Certified correlations of the spin-½ Heisenberg isosceles triangular tube

Each cell n ∈ ℤ has spins aₙ, bₙ and cₙ of length ½ (ħ = 1), and

H = Σₙ [aₙ·aₙ₊₁ + bₙ·bₙ₊₁ + cₙ·cₙ₊₁ + 0.5 (aₙ·bₙ + bₙ·cₙ) + 2 aₙ·cₙ].

Bound the mean of O = aₙ·cₙ, averaged over n, in every ground state, and then other correlations.

Bounds, including those on probabilities, are rounded outwards (lower ones down, upper ones up). Widths and probabilities come from the printed bounds.

The spectrum of O runs from −0.75 to 0.25. A matrix-product state of bond dimension χ = 48 has energy at most U = −2.1662 per cell. A ground state of H is a trial state for H + tΣₙO, so if that operator's energy is at least L(t), then t⟨O⟩ ≥ L(t) − U.

For t = 2, that operator is the sum of the translates of

K = 0.25 a₁·a₂ + 0.75 a₂·a₃ + 0.5 b₁·b₂ + 0.5 b₂·b₃ + c₁·c₂ + 0.5 a₂·b₂ + 0.5 b₂·c₂ + 0.5 a₁·c₁ + 3.5 a₂·c₂.

The lowest sectors of K begin at −3.628 for total spin 0, −3.62901 for 1 and −3.063 for 2. So ⟨O⟩ ≥ (−3.630 + 2.1662)/2 ≥ −0.732.

For t = −1, take

K = 0.45 a₁·a₂ + 0.55 a₂·a₃ + 0.5 b₁·b₂ + 0.5 b₂·b₃ + c₁·c₂ + 0.55 a₂·b₂ − 0.05 a₃·b₃ + 0.15 b₁·c₁ + 0.35 b₂·c₂ + 0.3 a₁·c₁ + 0.7 a₂·c₂.

The lowest sectors of K begin at −1.922 for total spin 0, −1.9261 for 1 and −1.365 for 2. So ⟨O⟩ ≤ (−1.927 + 2.1662)/(−1) ≤ −0.239.

Averaged over translations, any state's density matrix on the consecutive sites a₁, b₁, c₁, a₂, b₂, c₂, a₃, b₃, c₃, a₄, b₄ (written a₁…b₄) has equal marginals on its first and last eight spins. Minimizing the energy over all such matrices, at round values of t picked with hindsight from the optimization below, gives:

t | L(t) | ⟨O⟩
−2 | −1.600 | ≤ −0.283
−1 | −1.731 | ≤ −0.435
−0.5 | −1.955 | ≤ −0.422
1 | −2.900 | ≥ −0.734
2 | −3.608 | ≥ −0.721
5 | −5.808 | ≥ −0.729

With t optimized for each side, and shown rounded, the interval closes as follows. Each row rests on separate certificates, which are not printed. At infinite t, H drops out, which leaves a bound on O alone, such as an end of its spectrum. Widths are fractions of the operator's spectral range.

best cluster tried of each length, by L(0) | L(0) | best t (lower, upper) | ⟨O⟩ | width | time
a₁…c₂ | −2.762 | ∞, −2.2886 | −0.75 to 0.065 | 82% | 0.07 s
b₁…b₃ | −2.512 | 7.3, −1.577 | −0.740 to −0.066 | 67% | 0.08 s
a₁…b₃ | −2.283 | 2.66, −0.73 | −0.725 to −0.276 | 45% | 0.1 s
b₁…a₄ | −2.250 | 2.3, −0.826 | −0.723 to −0.430 | 29% | 0.2 s
a₁…a₄ | −2.240 | 2.05, −0.76 | −0.721 to −0.444 | 28% | 0.6 s
a₁…b₄ | −2.240 | 2.05, −0.76 | −0.721 to −0.444 | 28% | 2 s

Without any U, a₁…b₄ allows −0.75 to 0.25; with U = −1.265 (χ = 1), −0.75 to 0.160; with U = −1.827 (χ = 2), −0.75 to −0.146; with U = −2.056 (χ = 4), −0.748 to −0.326; with U = −2.144 (χ = 8), −0.730 to −0.417.

The same method bounds other means. The last two columns, from the density matrix that gives L(0) and from the trial state, are uncertified.

operator | spectral range | proved on a₁…b₄ | width | at L(0) | trial state
aₙ·aₙ₊₁ | 1 | −0.375 to −0.111 | 26% | −0.252 | −0.225
bₙ·bₙ₊₁ | 1 | −0.501 to −0.425 | 7.6% | −0.498 | −0.442
aₙ·bₙ | 1 | −0.222 to 0.158 | 38% | −0.012 | −0.010
aₙ·cₙ | 1 | −0.721 to −0.444 | 28% | −0.612 | −0.632
cₙ·aₙ₊₁ | 1 | 0.095 to 0.238 | 14% | 0.186 | 0.169
bₙ·aₙ₊₁ | 1 | −0.184 to 0.164 | 35% | 0.009 | 0.007
cₙ·aₙ₊₂ | 1 | −0.294 to 0.053 | 35% | −0.134 | −0.070
bₙ·aₙ₊₂ | 1 | −0.194 to 0.151 | 35% | −0.007 | −0.004
aₙ·aₙ₊₂ | 1 | −0.056 to 0.228 | 28% | 0.130 | 0.068

These averages over n have consequences. The spins bₙ and bₙ₊₁ are entangled for at least some n, as −0.425 < −0.25, the limit for separable states, and form a singlet with mean probability 67.5 to 75.1%. The spins aₙ and cₙ are entangled for at least some n, as −0.444 < −0.25, and form a singlet with mean probability 69.4 to 97.1%. The signs of ⟨aₙ·bₙ⟩, ⟨bₙ·aₙ₊₁⟩, ⟨cₙ·aₙ₊₂⟩, ⟨bₙ·aₙ₊₂⟩ and ⟨aₙ·aₙ₊₂⟩ stay open.